Bottom of the lowest band, from local energies, in a simple cubic lattice with space group P4₁32

A particle in the infinite continuum has H = −∇² + V, where

V = 0.8 C₁
C₁ = sin 2x sin y − sin 2x cos z + cyclic

Lengths are in units of a/2π and energies of (2πħ/a)²/2m, for a cube of side a. Reciprocal vectors G = (h, j, l) have integer entries, and |G|² = h² + j² + l². Bound the least energy E₀, which is measured from V's mean. “+ cyclic” adds the two images, under x → y → z → x, of all the terms before it in its sum.

Bounds are rounded outwards (lower ones down, upper ones up). Percentages come from the printed numbers.

Term by term V ≥ −(0.8×6) = −4.8, and subdividing the cell proves V ≥ v = −3.4. To improve on E₀ ≥ −3.4, write H = (∇ + ∇S)†·(∇ + ∇S) + ε, with S real and periodic. Here ε = V + ∇²S − |∇S|² is the local energy of exp(−S). The first term is nonnegative and annihilates exp(−S), so min ε ≤ E₀ ≤ max ε (Barta).

Build S from C₁. Each symmetrized wave C below has −∇²C = tC, so its coefficient in ∇Cᵢ·∇Cⱼ is that in CᵢCⱼ times (tᵢ + tⱼ − t)/2.

wave | t | size at most
C₁ | 5 | 6
C₂ = sin(x + y) + sin(x − y) + cyclic | 2 | 6
C₃ = sin 2x cos y sin z + cyclic | 6 | 3
C₄ = sin 3x cos y − cos 3x sin z + cyclic | 10 | 6
C₅ = sin 2x sin 2y sin 2z | 12 | 1
C₆ = sin 3x sin 2y cos z − cos 3x sin y sin 2z + cyclic | 14 | 6
C₇ = cos 4x + cos 4y + cos 4z | 16 | 3
C₈ = cos 4x sin y cos z + cyclic | 18 | 3
C₉ = sin(3x + 3y) + sin(3x − 3y) + cyclic | 18 | 6
C₁₀ = cos 4x cos 2y − cos 4x cos 2z + cyclic | 20 | 6

C₁² = 3/2 − (3/4) C₂ + 2 C₃ − (1/2) C₄ − 3 C₅ + C₆ − (1/2) C₇ + C₈ + (1/4) C₉ + (1/4) C₁₀, so |∇C₁|² = 15/2 − 3 C₂ + 4 C₃ + 3 C₅ − 2 C₆ + (3/2) C₇ − 4 C₈ − C₉ − (5/4) C₁₀

For S = s₁C₁, ε has mean −7.5 s₁², and its terms include C₁ times 0.8 − 5 s₁.

The coefficient 0.16 would make ∇²S cancel V. Taking just that, S = 0.16 C₁ gives
ε = −0.192 + 0.0768 C₂ − 0.1024 C₃ − 0.0768 C₅ + 0.0512 C₆ − 0.0384 C₇ + 0.1024 C₈ + 0.0256 C₉ + 0.032 C₁₀.
The waves add up to at most 1.9200 in size, so E₀ ≥ −2.112.

Tuned for the true minimum, S = 0.13 C₁ gives
ε = −0.12675 + 0.15 C₁ + 0.0507 C₂ − 0.0676 C₃ − 0.0507 C₅ + 0.0338 C₆ − 0.02535 C₇ + 0.0676 C₈ + 0.0169 C₉ + 0.021125 C₁₀.
Subdivision proves −0.803 ≤ ε ≤ 0.64 everywhere.

Since min ε is concave in S, it can be maximized numerically, and then proved by subdivision. The listed waves join S in order of their terms' sizes in the last ε above. The shortfall is measured from the upper end of −0.2081 ≤ E₀ ≤ −0.2080, which Ritz's method and a Schur complement give in 604 fully symmetric functions (the ground state is positive, so it has that symmetry).

waves in S | rounded coefficient of C₁ | E₀ ≥ | relative shortfall | time
C₁ | 0.13 | −0.802 | 286% | 79 ms
+ C₂, C₃ | 0.14 | −0.541 | 160% | 2.2 s
+ C₆, C₈, C₁₀ | 0.16 | −0.432 | 108% | 5.8 s
+ C₄, C₅, C₇, C₉ | 0.16 | −0.329 | 58% | 0.7 s

Second-order perturbation theory gives −0.8²×(3/2)/5 ≈ −0.1920, which is provably too high, by about 7.7% of |E₀|.

Scale V by λ, and compare the first row's bound and relative shortfall with those of the Schur complement on the 4 functions of least t, which lowers λV among the rest to a floor proved afresh for each λ. Barta's bounds use the unrounded coefficients.

λ | E₀ at most | floor of λV | rounded coefficient in S | Barta | Schur
0.25 | −0.0120572 | −0.849 | 0.039 | −0.0611 (407%) | −0.0120610 (0.032%)
1 | −0.2080 | −3.4 | 0.13 | −0.802 (286%) | −0.2161 (3.9%)
4 | −4.59 | −13.6 | 0.34 | −6.65 (45%) | −9.38 (104%)
16 | −35.1 | −54.4 | 0.78 | −38.2 (8.8%) | −56.8 (62%)

Barta's bound is the higher only at λ = 4 and 16.